Onsager's bound for 6 ions in a round harmonic trap

6 classical point ions move in three dimensions: 4 of kind A (charge q = 2, stiffness s = 1) and 2 of kind B (charge q = 1, stiffness s = 8). A pair at distance r has the energy qq′/r, and the trap gives each particle qsρ²/2, where ρ is its distance from the centre. Enclose the lowest energy E₀.

Bounds are rounded outwards (lower ones down, upper ones up). Percentage gaps come from the printed bounds.

Onsager's idea is to smear each charge over a ball of radius a. By Newton's theorem that can only lower the repulsions, and it adds the self-energy 3q²/(5a). The result is a charged fluid, whose energy is convex in its density, so it can't lie below the fluid's equilibrium.

The fluid. A layer that encloses the charge y balances at ρ³ = y/s, and adds (3/2)(sy²)^(1/3) per unit charge, whose integral is 0.9(sy⁵)^(1/3). Stiffer kinds lie inside, with empty gaps between them.
kind | y | ρ | energy
B | 0 to 2 | 0 to 0.63 | 5.71
A | 2 to 10 | 1.26 to 2.154 | 38.92
The total is 44.63.

Smearing also raises a particle's trap energy by (3/10)qsa². The two costs are least at a³ = q/s, when the ball has the fluid's density, and then total 0.9q²/a. The table uses the unrounded a.
kind | a | cost each | cost in all
A | 1.2599 | 2.85732 | 11.43
B | 0.5 | 1.8 | 3.60
Subtracting 15.03 gives E₀ ≥ 29.60.

The best of 300 numerical descents gives 29.60 ≤ E₀ ≤ 31.77. Its particles lie at these ρ:
kind | fluid | crystal | 2a | median distance to the nearest particle of any kind
A | 1.26–2.15 | 4 at 1.56 | 2.52 | 1.43
B | 0.00–0.63 | 2 at 0.32 | 1.00 | 0.65

Overlapping balls account for 3.7% of the gap (uncertified, from unrounded values): 4 AA pairs within 2.52, the closest at 2.47 (under 0.1%); 8 AB pairs within 1.76, the closest at 1.43 (1.2%) and 1 BB pair within 1.00, the closest at 0.65 (2.5%). The rest is the smeared crystal's energy above the fluid's. Relative to the correlation energy, 12.86, by which the crystal undercuts the 44.63 of the fluid, the gap is 17%. Other shapes, each at its best size, do no better:
smearing | lower bound | gap
hollow spheres | 28.85 | 23%
Gaussian clouds | 29.09 | 21%
balls of one radius, 0.909 | 26.80 | 39%

By the virial theorem the trap holds a third of E₀, so in any ground state its energy is between 9.86 and 10.59.